An undecomino in the magnetic field B = 2

· ■ ■ ·
■ ■ ■ ■
■ ■ ■ ■
■ · · ·

These unit squares have the origin at the picture's lower left corner. Bound the lowest eigenvalue λ₁ of the continuum (−i∇ − A)², with curl A = B and hard walls.

Bounds, including that on |A|, are rounded outwards (lower ones down, upper ones up). Percentages come from the printed bounds.

The flux is 2×11/2π = 3.50 quanta. Take A = B(−0.5y + 0.9, 0.5x − 0.9).

hull corner | A/B | squared
(3, 4) | (−1.1, 0.6) | 1.57
(1, 4) | (−1.1, −0.4) | 1.37
(0, 3) | (−0.6, −0.9) | 1.17
(0, 0) | (0.9, −0.9) | 1.62
(1, 0) | (0.9, −0.4) | 0.97
(4, 1) | (0.4, 1.1) | 1.37
(4, 3) | (−0.6, 1.1) | 1.57

So |A| ≤ 1.28B, and by the triangle inequality no √λₙ moves faster than 1.28 per unit of B. If the bound so carried for level n exceeds Ritz value n − 1, Lehmann–Goerisch restores tight lower bounds below n. Each step thus spends at least one level. At B = 0, where Lehmann–Goerisch starts the chain from Liu's bound on a higher level, 2.2777 ≤ λ₁ ≤ 2.2780. Each row carries one bound to the next field, checks it against the Ritz value below it, and encloses λ₁ there.

at the old B | new B | carried bound | Ritz | λ₁
λ₃₀ ≥ 42.59 | 0.02 | (√42.59 − 0.0256)² ≥ 42.25 | λ₂₉ ≤ 41.63 | 2.277 to 2.279
λ₂₆ ≥ 38.90 | 0.12 | (√38.90 − 0.128)² ≥ 37.31 | λ₂₅ ≤ 36.77 | 2.279 to 2.280
λ₂₅ ≥ 36.40 | 0.14 | (√36.40 − 0.0256)² ≥ 36.09 | λ₂₄ ≤ 35.54 | 2.280 to 2.281
λ₂₄ ≥ 35.19 | 0.24 | (√35.19 − 0.128)² ≥ 33.68 | λ₂₃ ≤ 33.20 | 2.285 to 2.286
λ₂₂ ≥ 32.41 | 0.3 | (√32.41 − 0.0768)² ≥ 31.54 | λ₂₁ ≤ 31.14 | 2.290 to 2.291
λ₂₁ ≥ 30.84 | 0.32 | (√30.84 − 0.0256)² ≥ 30.55 | λ₂₀ ≤ 29.99 | 2.291 to 2.293
λ₂₀ ≥ 29.75 | 0.4 | (√29.75 − 0.1024)² ≥ 28.64 | λ₁₉ ≤ 28.39 | 2.299 to 2.301
λ₁₉ ≥ 28.18 | 0.48 | (√28.18 − 0.1024)² ≥ 27.10 | λ₁₈ ≤ 26.90 | 2.309 to 2.310
λ₁₈ ≥ 26.70 | 0.52 | (√26.70 − 0.0512)² ≥ 26.17 | λ₁₇ ≤ 25.79 | 2.314 to 2.316
λ₁₇ ≥ 25.67 | 0.58 | (√25.67 − 0.0768)² ≥ 24.89 | λ₁₆ ≤ 24.52 | 2.324 to 2.325
λ₁₆ ≥ 24.39 | 0.66 | (√24.39 − 0.1024)² ≥ 23.38 | λ₁₅ ≤ 23.11 | 2.337 to 2.338
λ₁₅ ≥ 22.96 | 0.72 | (√22.96 − 0.0768)² ≥ 22.22 | λ₁₄ ≤ 21.97 | 2.348 to 2.350
λ₁₄ ≥ 21.79 | 0.82 | (√21.79 − 0.128)² ≥ 20.61 | λ₁₃ ≤ 20.37 | 2.370 to 2.371
λ₁₃ ≥ 20.33 | 0.88 | (√20.33 − 0.0768)² ≥ 19.64 | λ₁₂ ≤ 19.40 | 2.383 to 2.385
λ₁₂ ≥ 19.33 | 1.08 | (√19.33 − 0.256)² ≥ 17.14 | λ₁₁ ≤ 17.04 | 2.437 to 2.438
λ₁₁ ≥ 16.99 | 1.12 | (√16.99 − 0.0512)² ≥ 16.57 | λ₁₀ ≤ 16.40 | 2.449 to 2.450
λ₁₀ ≥ 16.36 | 1.28 | (√16.36 − 0.2048)² ≥ 14.74 | λ₉ ≤ 14.64 | 2.500 to 2.501
λ₉ ≥ 14.57 | 1.38 | (√14.57 − 0.128)² ≥ 13.60 | λ₈ ≤ 13.40 | 2.536 to 2.537
λ₈ ≥ 13.36 | 1.52 | (√13.36 − 0.1792)² ≥ 12.08 | λ₇ ≤ 11.97 | 2.590 to 2.591
λ₇ ≥ 11.91 | 1.58 | (√11.91 − 0.0768)² ≥ 11.38 | λ₆ ≤ 11.20 | 2.614 to 2.616
λ₆ ≥ 11.16 | 1.78 | (√11.16 − 0.256)² ≥ 9.515 | λ₅ ≤ 9.297 | 2.703 to 2.704
λ₅ ≥ 9.250 | 1.92 | (√9.250 − 0.1792)² ≥ 8.192 | λ₄ ≤ 8.015 | 2.770 to 2.771
λ₄ ≥ 8.007 | 2 | (√8.007 − 0.1024)² ≥ 7.437 | λ₃ ≤ 5.921 | 2.81071 to 2.81100

After 23 steps with 1381 quintic functions (8.7 s), 2.81071 ≤ λ₁ ≤ 2.81100, a width of 0.054% of the magnetic shift, which is about 2.81100 − 2.2777 = 0.5333. Also 4.280 ≤ λ₂ ≤ 4.282 and 5.919 ≤ λ₃ ≤ 5.921. The Landau bound λ₁ ≥ B reaches 71% of λ₁, and the diamagnetic bound, which is the field-free 2.2777, reaches 81%. Uncertified, the field-free state has the position covariance C ≈ [0.403, 0.010; 0.010, 0.255], so its shift B² det C/tr C ≈ 0.624 in the best linear gauge is 1.17 times the true one.